Quantum Max Cut on a ring of 3 linked tetrahedra, with weights

On 12 qubits, hᵢⱼ = (1 − SWAPᵢⱼ)/2 projects on a singlet. Bound the top eigenvalue λ of Σ w hᵢⱼ over the 21 edges:
w = 3 on 1–2, 1–3, 5–6, 5–7, 9–10, 9–11
w = 2 on 1–4, 2–3, 5–8, 6–7, 9–12, 10–11
w = 1 on 1–12, 2–4, 3–4, 4–5, 6–8, 7–8, 8–9, 10–12, 11–12

Bounds are rounded outwards (lower ones down, upper ones up). Percentages come from the printed bounds, and the share of λ that the matching achieves is rounded down.

Any state's score bounds λ from below. A maximum cut, {1,4,6,7,8,10,11} | {2,3,5,9,12}, misses 1–4, 2–3, 6–7, 6–8, 7–8, 9–12, 10–11, and scores 27/2 as a product state. Singlets on the matching 1–4, 2–3, 5–8, 6–7, 9–11, 10–12 leave 1/4 on the other edges, and score 12 + 27/4 = 18.75.

From above, a star of d edges has Σh ≤ (d+1)/2, so the positive parts of 2⟨h⟩ − 1 form a fractional matching. Its dual, yᵢ + yⱼ ≥ w with y = 2 on {1,5,9} and 1 on {2,3,6,7,10,11} (0 elsewhere), gives λ ≤ (39 + 12)/2 = 25.5.

Squares of Hermitian operators are nonnegative, and expand by h² = h and {hᵢⱼ, hᵢₖ} = (hᵢⱼ + hᵢₖ − hⱼₖ)/2. Images are under the 24 symmetries generated by (10 11), (6 7), (2 3) and (1 5 9)(2 6 10)(3 7 11)(4 8 12).
  (5 − 3(h₁,₂ + h₁,₃ + h₁,₄) − h₁,₁₂)² = 25 − 10.5(h₁,₂ + h₁,₃ + h₁,₄) − 4.5(h₁,₁₂ + h₂,₃ + h₂,₄ + h₃,₄) − 1.5(h₂,₁₂ + h₃,₁₂ + h₄,₁₂), weight 8, 3 images
  (7 − 4(h₁,₂ + h₁,₃ + h₁,₄) − 2h₁,₁₂)² = 49 − 20(h₁,₂ + h₁,₃ + h₁,₄) − 12h₁,₁₂ − 8(h₂,₃ + h₂,₄ + h₃,₄) − 4(h₂,₁₂ + h₃,₁₂ + h₄,₁₂), weight 3, 3 images
  (3 − 2(h₁,₂ + h₁,₃ + h₂,₃))² = 9 − 6(h₁,₂ + h₁,₃ + h₂,₃), weight 12, 3 images
  (3 − 2(h₂,₃ + h₂,₄ + h₃,₄))² = 9 − 6(h₂,₃ + h₂,₄ + h₃,₄), weight 2, 3 images
The weighted sum is ≥ 0, with constant 3×8×25 + 3×3×49 + 3×12×9 + 3×2×9 = 1419. Dropping non-edges, each coefficient of −h should reach 72w:
  1–2, 1–3, 5–6, 5–7, 9–10, 9–11: 8×10.5 + 3×20 + 12×6 = 216
  1–4, 5–8, 9–12: 8×10.5 + 3×20 = 144
  1–12, 4–5, 8–9: 8×4.5 + 3×12 = 72
  2–3, 6–7, 10–11: 8×4.5 + 3×8 + 12×6 + 2×6 = 144
  2–4, 3–4, 6–8, 7–8, 10–12, 11–12: 8×4.5 + 3×8 + 2×6 = 72
So λ ≤ 1419/72 < 19.7084.

Diagonalization certifies 18.94282 ≤ λ ≤ 18.94283. Measured from the lower end, the stars are 35% off and these squares 4.0%. At level k of a hierarchy, a semidefinite program finds the best sum of squares of degree-k polynomials in Paulis or swaps:
  Pauli level 1 (13 moments): λ ≤ 23.2501, 23% off
  swap level 1 (197 moments, 0.1 s): λ ≤ 19.0925, 0.79% off
  Pauli level 2 (197 moments, 0.2 s): λ ≤ 19.0318, 0.47% off
  swap level 1 plus products of two edges (743 moments, 1 s): λ ≤ 18.94283, <0.001% off

Uncertified ⟨h⟩ at swap level 1 (in brackets, the top eigenstate), for one edge of each symmetry class: 0.51 (0.25) on 1–2, 0.48 (0.96) on 1–4, 0.48 (0.40) on 1–12, 0.48 (1.00) on 2–3, 0.46 (0.25) on 2–4. The relaxation puts 17.517 on the 55 pairs within {1…11}, where a total spin ≥ 1/2 allows (11 − 1)(11 + 3)/8 = 17.5. That constraint with its symmetry images gains almost nothing.

Total spin 6 scores 0. For each lower total spin S, the top eigenvalue, and its bound from swap level 1 with ⟨hS²⟩ = S(S+1)⟨h⟩ imposed:
  S = 5, irrep [11,1], dimension 12 − 1 = 11: 6; bound 6.177
  S = 4, irrep [10,2], dimension 66 − 12 = 54: 11.824; bound 12.352
  S = 3, irrep [9,3], dimension 220 − 66 = 154: 17.460; bound 17.521
  S = 2, irrep [8,4], dimension 495 − 220 = 275: 17.940; bound 18.483
  S = 1, irrep [7,5], dimension 792 − 495 = 297: 18.440; bound 19.004
  S = 0, irrep [6,6], dimension 924 − 792 = 132: 18.943; bound 19.089
Only S = 0 and 1 have bounds reaching λ.

By the printed squares alone, the matching achieves 18.75/19.7084 ≥ 95.1% of λ.